Temple and Schur bounds for Fe₄ as a cubane

All 4 sites are Fe³⁺ (s = 5/2). H = Σ J Sᵢ·Sⱼ over 6 bonds (model values, cm⁻¹):
J = 50 on 1–2
J = 40 on 3–4
J = 10 on 1–3, 2–4
J = 9 on 2–3
J = 8 on 1–4
Bound E(S), the lowest energy of total spin S, and find the ground state's spin.

Bounds are rounded outwards (lower ones down, upper ones up), and the squared elements w and the terms of Schur's sum are rounded up. Errors and differences come from the printed numbers.

With S(…) summing spins, H is H₀ = 50 S₁·S₂ + 40 S₃·S₄ + 9 S(1,2)·S(3,4) plus V = S₁·S₃ − S₁·S₄ + S₂·S₄. If S(1,2) and S(3,4) have spins a and b, H₀ has Kambe's levels ε = 20.5 a(a+1) + 15.5 b(b+1) + 4.5 S(S+1) − 787.5. Piece by piece,
  S₁·S₃ ≥ −(5/2)×(5/2 + 1) = −8.75
  −S₁·S₄ ≥ −(5/2)×(5/2) = −6.25
  S₂·S₄ ≥ −(5/2)×(5/2 + 1) = −8.75
So V ≥ −8.75 − 6.25 − 8.75 = −23.75.

By Weyl, a sector's nth level is at least its nth ε − 23.75; ρ is this bound for n = 2. Its first Kambe state has ⟨H⟩ = η ≥ E, where each bond of V adds J × projection factors × the dot product of the groups it joins. V's squared elements w to other states follow from 6j symbols, and only nonzero ones are listed. Temple gives E ≥ η − Σw/(ρ − η) if η < ρ. The Schur complement gives E ≥ L if L < ρ and Σ w/(ε − 23.75 − L) ≤ η − L.

S = 0, 6 multiplets: (a, b) = (0, 0) at ε = −787.5, (1, 1) at −715.5, (2, 2) at −571.5, (3, 3) at −355.5, …
  η = −787.5 + 0 + 0 + 0 = −787.5, and ρ = −739.25.
  To (1, 1) at −715.5: w = (1 + 1 + 1)²×1225/48 < 229.7
  Temple: E ≥ −787.5 − 229.7/48.25 ≥ −792.27.
  Schur: L = −791.87 works, as 229.7/52.62 ≤ 4.366 ≤ 4.37.

S = 1, 15 multiplets: (a, b) = (0, 1) at ε = −747.5, (1, 0) at −737.5, (1, 1) at −706.5, (1, 2) at −644.5, …
  η = −747.5 + 0 + 0 + 0 = −747.5, and ρ = −761.25.
  To (1, 0) at −737.5: w = (1 + 1 + 1)²×1225/144 < 76.57
  To (1, 1) at −706.5: w = (1 − 1 − 1)²×35/24 < 1.459
  To (1, 2) at −644.5: w = (1 + 1 + 1)²×140/9 = 140
  Temple fails, as η ≥ ρ.
  Schur: L = −765.81 works, as 76.57/4.56 + 1.459/35.56 + 140/97.56 ≤ 16.792 + 0.042 + 1.436 = 18.27 ≤ 18.31.

Diagonalization certifies −790.6081 ≤ E(0) ≤ −790.6080. Errors from that upper end, relative to η − E ≈ −787.5 + 790.608 = 3.108, with Schur and Ritz keeping the lowest Kambe states exactly:
  Weyl: ≥ −811.25 (664%)
  Temple: ≥ −792.27 (53%)
  1 state: ≥ −791.87 (41%), ≤ −787.5 (100%)
  2 states: ≥ −790.6113 (0.11%), ≤ −790.579 (0.93%)
  3 states: ≥ −790.6081 (<0.01%), ≤ −790.6079 (<0.01%)

For other spins Weyl gives E(2) ≥ −712.25 from (1, 1), E(3) ≥ −623.25 from (1, 2), E(4) ≥ −505.25 from (2, 2), and no less for the rest. So S = 0 is lowest, by between −765.81 + 790.608 = 24.798 and −747.5 + 790.6081 = 43.1081 cm⁻¹.